The spin of five strongly repelling electrons on an eight-dot piece of the triangular lattice

The dots, with one orbital each, lie on a triangular grid:

 1   2   3
   4       5
 6   7   8

The 10 nearest-neighbour bonds are 1–2–3, 6–7–8, 1–4, 2–4, 3–5, 4–6, 4–7 and 5–8. The Hamiltonian is H = −t Σ hᵢⱼ + U Σ nᵢ↑nᵢ↓, where hᵢⱼ = Σσ (c†ᵢσ cⱼσ + h.c.) hops along a bond. Here t = 1, so energies are in units of t.

This finite Hubbard model holds five electrons, and E(S) is its lowest energy with total spin S. Which spin does the ground state have at large U, and from which U on can that be proved?

Each U that suffices for the proof is rounded up, as are bounds marked ≤. Ratios come from the printed numbers.

The one-electron levels are −2.73205, −1.41421 (twice), 0, 0.73205, 1.41421 (twice) and 2. The fully polarized state fills the lowest five, for an energy of −4.8284 at any U. Let T be the hopping, P project on states with no doubly occupied dot, and Q = 1 − P. At U = ∞ only PTP is left.

S | multiplets in P | in Q | lowest of T | lowest of PTP
1/2 | 280 | 728 | −9.7067 | −5.5920
3/2 | 224 | 280 | −8.2925 | −5.4381
5/2 | 56 | 0 | −4.8284 | −4.8284

The doublet wins at U = ∞, and since that state feels no repulsion, its energy E* ≈ −5.5920 is an upper bound at every U. For another spin, let γ be the height of PTP above E*, and κ the depth of T below E*, so that Q(H − E*)Q ≥ U − κ. With B = QTP, the Schur complement shows that this spin lies above E* once U > κ + ‖B(PTP − E*)⁻¹B†‖, and more crudely once U > κ + ‖B‖²/γ. For S = 3/2 the crude value is about 2.7005 + 12.77/0.1539. Keeping all of QHQ gives the exact U at which the spin passes E*. Each value is rounded up and verified (0.1 s in all), and covers every larger U. S = 5/2 has no states in Q, and stays above E*.

S | κ | γ | ‖B‖² | U that suffices: crude | with the resolvent | with all of QHQ
3/2 | 2.7005 | 0.1539 | 12.77 | 85.7 | 73 | 68.2

So the ground state is a doublet for every U ≥ 68.2. The crude test asks for 1.26 times that, and the resolvent for 1.07 times. The doublet's own energy is lower at finite U, and an upper bound found at one U holds for all smaller U. Using it in place of E* extends the proof a step at a time.

from U | E(1/2) ≤ | first other spin to reach it | proved down to U
68.2 | −5.7886 | 3/2 | 29.1
29.1 | −6.0407 | 3/2 | 16.1
16.1 | −6.3675 | 3/2 | 9.49
9.49 | −6.8063 | 3/2 | 5.39
5.39 | −7.4170 | 3/2 | 2.44
2.44 | −8.3145 | none | 0

Together these prove S = 1/2 for all U ≥ 0. Uncertified values of E(S) − E*, for the spins that depend on U, are:

U | S = 1/2 | S = 3/2
2 | −2.918 | −1.950
5 | −1.913 | −1.275
10 | −1.164 | −0.738
20 | −0.637 | −0.341
50 | −0.266 | −0.054
100 | −0.135 | 0.048
200 | −0.068 | 0.101

Other electron numbers N < 8 go the same way. Near ties at U = ∞ are left undecided.

N | E* | other S | κ | γ | ‖B‖² | U with the resolvent | with all of QHQ
2 | −4.6183 (S = 0) | 1 | −0.4720 | 0.4720 | 0.00 | 0 | 0
3 | −5.561 (S = 1/2 or 3/2, within 0.01) | – | – | – | – | – | –
4 | −6.0168 (S = 1) | 0 | 2.2757 | 0.2353 | 19.20 | 32 | 26.5
4 | the same | 2 | −0.4563 | 0.4563 | 0.00 | 0 | 0
6 | −4.4724 (S = 0) | 1 | 5.2343 | 0.0751 | 19.69 | 219 | 213
6 | the same | 2 | 3.0881 | 0.2137 | 12.62 | 56.8 | 52
6 | the same | 3 | −1.0582 | 1.0582 | 0.00 | 0 | 0
7 | −2.7162 (S = 3/2) | 1/2 | 8.4047 | 0.0085 | 24.20 | 2675 | 2666
7 | the same | 5/2 | 3.4301 | 0.2733 | 11.72 | 41.2 | 36.4
7 | the same | 7/2 | −0.7162 | 0.7162 | 0.00 | 0 | 0